An electron around a charged core in a spherical shell: local-energy bounds

In effective atomic units, H = −½∇² − 0.5/r⁴ − 2/r acts in the 3D continuum region 1 < r < 2, with ψ = 0 on both walls. The core's polarizability is 1. Bound E, the lowest level with ℓ = 2, from both sides. Levels are counted within that sector.

Bounds, including intermediate ones, are rounded outwards (lower ones down, upper ones up). Gaps and shortfalls come from the printed numbers.

Since −0.5/r⁴ − 2/r ≥ −2.5, and the lowest level without it is at least 6.321, E ≥ 3.821. The term −0.5/r⁴ is at least −0.5. Removing the walls at r = 1 and 2 lowers every level, to the Coulomb level n = 2 + 1 = 3, so E ≥ −2²/(2·3²) − 0.5 ≥ −0.7223. A share 0.19 of the kinetic energy holds −2/r above its level n = 3, −(2/9)/0.19. The other 0.81 sees the empty cavity, whose lowest level exceeds 6.321, so E ≥ 0.81·6.321 − (2/9)/0.19 − 0.5 ≥ 3.450.

Put r = 1 + x and write the radial function as f(x)/r. On 0 < x < 1,
  Hf = [−(1 + 4x + 6x² + 4x³ + x⁴)f″ + (1 − 6x² − 4x³)f]/(2 + 8x + 12x² + 8x³ + 2x⁴).
The boundary conditions are f(0) = 0 and f(1) = 0. If f > 0 inside, E lies between the extremes of the local energy e = Hf/f (Barta). For e to stay finite, f needs f″(0) = 0 and f″(1) = 0.

Degree 4 allows:
  f = x(1 − x)(1 + x − x²) = x − 2x³ + x⁴,
  f′ = 1 − 6x² + 4x³,
  f″ = −12x + 12x²,
  (2 + 8x + 12x² + 8x³ + 2x⁴)·Hf = 13x + 36x² + 16x³ − 27x⁴ − 24x⁵ − 10x⁶ − 4x⁷,
  e = (13 + 49x + 65x² + 38x³ + 14x⁴ + 4x⁵)/(2 + 10x + 18x² + 12x³ − 2x⁴ − 6x⁵ − 2x⁶).
Expand both polynomials in x^j(1 − x)^(6 − j):
j | numerator | denominator | ratio
0 | 13 | 2 | 6.50
1 | 127 | 22 | 5.77
2 | 505 | 98 | 5.15
3 | 1048 | 224 | 4.68
4 | 1203 | 272 | 4.42
5 | 729 | 160 | 4.56
6 | 183 | 32 | 5.72
The denominators are positive, so f has no other zero and e is a weighted mean of the ratios. Rows 4 and 0 prove 4.42 ≤ E ≤ 6.50.

Degree 8 does better:
  f = x(1 − x)(227 + 227x − 103x² − 179x³ + 12x⁴ + 73x⁵ − 22x⁶) = 227x − 330x³ − 76x⁴ + 191x⁵ + 61x⁶ − 95x⁷ + 22x⁸,
  f′ = 227 − 990x² − 304x³ + 955x⁴ + 366x⁵ − 665x⁶ + 176x⁷,
  f″ = −1980x − 912x² + 3820x³ + 1830x⁴ − 3990x⁵ + 1232x⁶,
  (2 + 8x + 12x² + 8x³ + 2x⁴)·Hf = 2207x + 8832x² + 10016x³ − 4702x⁴ − 18451x⁵ − 8783x⁶ + 6935x⁷ + 5630x⁸ − 612x⁹ − 984x¹⁰ − 88x¹¹,
  e = (2207 + 11039x + 21055x² + 16353x³ − 2098x⁴ − 10881x⁵ − 3946x⁶ + 1684x⁷ + 1072x⁸ + 88x⁹)/(454 + 2270x + 4334x² + 3358x³ − 374x⁴ − 2276x⁵ − 954x⁶ + 438x⁷ + 344x⁸ − 30x⁹ − 44x¹⁰).
Expand both polynomials in x^j(1 − x)^(10 − j):
j | numerator | denominator | ratio
0 | 2207 | 454 | 4.86123
1 | 33109 | 6810 | 4.86182
2 | 219721 | 45194 | 4.86173
3 | 847037 | 174230 | 4.86160
4 | 2092659 | 430504 | 4.86095
5 | 3446102 | 709130 | 4.85962
6 | 3810768 | 784326 | 4.85865
7 | 2778681 | 571776 | 4.85974
8 | 1271840 | 261584 | 4.86207
9 | 328839 | 67680 | 4.85873
10 | 36573 | 7520 | 4.86343
Rows 6 and 10, rounded outwards, prove 4.85865 ≤ E ≤ 4.86344. Subdivision sharpens that to 4.85990 ≤ E ≤ 4.86344, with e least near x = 0.54.

The next level in the sector is Δ ≈ 14.8 higher. Polynomials fitted to flatten e about a numerical solution's energy, checked exactly, give:
degree | lower | upper | gap/Δ | seconds
6 | 4.824 | 4.896 | 0.0049 | 0.008
8 | 4.86005 | 4.86065 | 4.1e-5 | 0.01
10 | 4.860312 | 4.860374 | 4.2e-6 | 0.02
12 | 4.8603418 | 4.8603454 | 2.4e-7 | 0.02

At E ≈ 4.860 the eigenfunction's series begins x − 1.45x³ − 0.333x⁴ + 0.834x⁵, and f/227 begins x − 1.45x³ − 0.335x⁴ + 0.841x⁵. The printed f of degree 8 has ⟨r⟩ ≈ 1.503, against 1.503 for the eigenfunction (both uncertified). Its bounds are 2.4e-4 Δ apart, while its mean energy agrees with E to 1e-8 Δ. The comparison bounds fall short of the best upper bound by 0.070 Δ (potential's minimum), 0.38 Δ (free atom) and 0.095 Δ (shared kinetic energy).

Local-energy bounds on the lowest level at four values of ℓ:
ℓ | lower | upper
0 | 3.462 | 3.463
1 | 3.930 | 3.931
2 | 4.860 | 4.861
3 | 6.241 | 6.242
So E lies above the lowest levels of ℓ = 0 and 1, and below every level of ℓ = 3.